Counting the bound states of a well between two plateaus

(a) A particle on the line has H = −d²/dx² + V with V = tanh⁴x + 4 tanh²x + 2 tanh x (ħ²/2m = 1). How many levels E₀ < E₁ < … lie below the continuum? Also enclose the highest of them.
(b) As in (a), with V = tanh⁴x + 8 tanh²x + 2 tanh x.

Bounds are rounded outwards (lower ones down, upper ones up). Gaps and percentages come from the rounded numbers as printed.

(a) Put t = tanh x ∈ (−1, 1), so that t′ = 1 − t² and V = t⁴ + 4t² + 2t, which tends to 3 on the left and 7 on the right. The continuum starts at 3, which is also the min–max value of any level that doesn't exist.

The Rosen–Morse potential V₀ = 6t² + 2t has levels eₙ = 6 − (2 − n)² − 1/(2 − n)² while 2 − n > 1, and a continuum from 4. Since
  V − V₀ + 1 = t⁴ − 2t² + 1 = (1 − t²)² ≥ 0
min–max gives E₁ ≥ 4 − 1 = 3. So there is at most one level.

Take ψ = φ = e^(−2x/3) sech²x, so that ψ′/φ = −2t − 2/3. Averaging over the normalized φ², (n + 4)⟨tⁿ⁺¹⟩ = n⟨tⁿ⁻¹⟩ − (4/3)⟨tⁿ⟩, so ⟨t⟩ = −1/3, ⟨t²⟩ = 13/45 and ⟨t⁴⟩ = 191/1215. Then
  kinetic = ⟨4t² + 8t/3 + 4/9⟩ = 52/45 − 8/9 + 4/9 = 32/45
  potential = ⟨t⁴ + 4t² + 2t⟩ = 191/1215 + 52/45 − 2/3 = 157/243
and E₀ ≤ 32/45 + 157/243 = 1649/1215 < 1.358. That is below 3, so the count is exactly one.

For real W(x), integrating ‖ψ′ + Wψ‖² by parts gives H = A†A + U, with A = d/dx + W and U = V + W′ − W². As A†A ≥ 0, E₀ ≥ inf U, and a number lies under U if the difference can be written with no negative term. With W = kt³ + bt + a, U = −k²t⁶ + (−2bk − 3k + 1)t⁴ − 2akt³ + (−b² − b + 3k + 4)t² + (2 − 2ab)t + b − a², and inf U is largest near a = 0.574, b = 1.68 and k = 0.129. For W = 13t³/100 + 42t/25 + 57/100,
  W′ = −39t⁴/100 − 129t²/100 + 42/25 and W² = 169t⁶/10000 + 273t⁴/625 + 741t³/5000 + 1764t²/625 + 1197t/625 + 3249/10000
  U = −169t⁶/10000 + 433t⁴/2500 − 741t³/5000 − 281t²/2500 + 53t/625 + 13551/10000
  U − 164/125 = (t + 1/2)²[(1 − t)[(1 − t)[(1 − t)(169t/10000 + 169/5000) + 4393/40000] + 11/1250] + 1279/160000] + (419t/160000 + 1917/640000) ≥ 0
so E₀ ≥ 164/125 = 1.312.

So 1.312 ≤ E₀ ≤ 1.358, a gap of 2.8% of its binding energy (1.65). Numerically (uncertified) E₀ ≈ 1.3474. On the same scale the lower bound misses it by 2.1%, and the upper by 0.64%.

(b) Put t = tanh x ∈ (−1, 1), so that t′ = 1 − t² and V = t⁴ + 8t² + 2t, which tends to 7 on the left and 11 on the right. The continuum starts at 7, which is also the min–max value of any level that doesn't exist.

The Rosen–Morse potential V₀ = 12t² + 2t has levels eₙ = 12 − (3 − n)² − 1/(3 − n)² while 3 − n > 1, and a continuum from 10. Since
  V − V₀ + 3 = t⁴ − 4t² + 3 = (1 − t²)(3 − t²) ≥ 0
min–max gives E₂ ≥ 10 − 3 = 7. So there are at most two levels.

Take φ = e^(−x/2) (sech x)^(3/2) and the orthogonal χ = (t + 1/3)φ. Matrix elements are taken as (g, Hh) = ∫(g′h′ + Vgh). Averaging over the normalized φ², (n + 3)⟨tⁿ⁺¹⟩ = n⟨tⁿ⁻¹⟩ − ⟨tⁿ⟩, so ⟨t⟩ = −1/3, ⟨t²⟩ = 1/3, ⟨t³⟩ = −1/5, ⟨t⁴⟩ = 1/5, ⟨t⁵⟩ = −1/7 and ⟨t⁶⟩ = 1/7. Then
  (φ, Hφ) = ⟨t⁴ + 41t²/4 + 7t/2 + 1/4⟩ = 1/5 + 41/12 − 7/6 + 1/4 = 27/10
  (φ, Hχ) = ⟨t⁵ + t⁴/3 + 47t³/4 + 89t²/12 − t/12 − 5/12⟩ = −1/7 + 1/15 − 47/20 + 89/36 + 1/36 − 5/12 = −12/35
  (χ, Hχ) = ⟨t⁶ + 2t⁵/3 + 517t⁴/36 + 37t³/3 − 17t²/18 − 13t/9 + 25/36⟩ = 1/7 − 2/21 + 517/180 − 37/15 − 17/54 + 13/27 + 25/36 = 46/35
  ‖χ‖² = ⟨t² + 2t/3 + 1/9⟩ = 1/3 − 2/9 + 1/9 = 2/9
The Ritz values solve (E − 27/10)(E − 207/35) = 648/1225, so E₀ ≤ 603/140 − √((45/28)² + 648/1225) < 2.544 and E₁ ≤ 603/140 + √((45/28)² + 648/1225) < 6.072. That is below 7, so the count is exactly two.

The Rosen–Morse potential V₀ = 5696t²/625 + 1248t/625 has levels eₙ = 5696/625 − (64/25 − n)² − (389376/390625)/(64/25 − n)² while 64/25 − n > 4√39/25, and a continuum from 4448/625. Since
  V − V₀ + 8/25 = t⁴ − 696t²/625 + 2t/625 + 8/25 = (t² − 11/20)² + (t + 1)(21/1250 − 17t/1250) + 7/10000 ≥ 0
min–max gives E₁ ≥ 3919/625 − 8/25 = 3719/625.

So 5.950 ≤ E₁ ≤ 6.072, a gap of 13% of its binding energy (0.951). Numerically (uncertified) E₁ ≈ 6.0487. On the same scale the lower bound misses it by 10%, and the upper by 2.5%.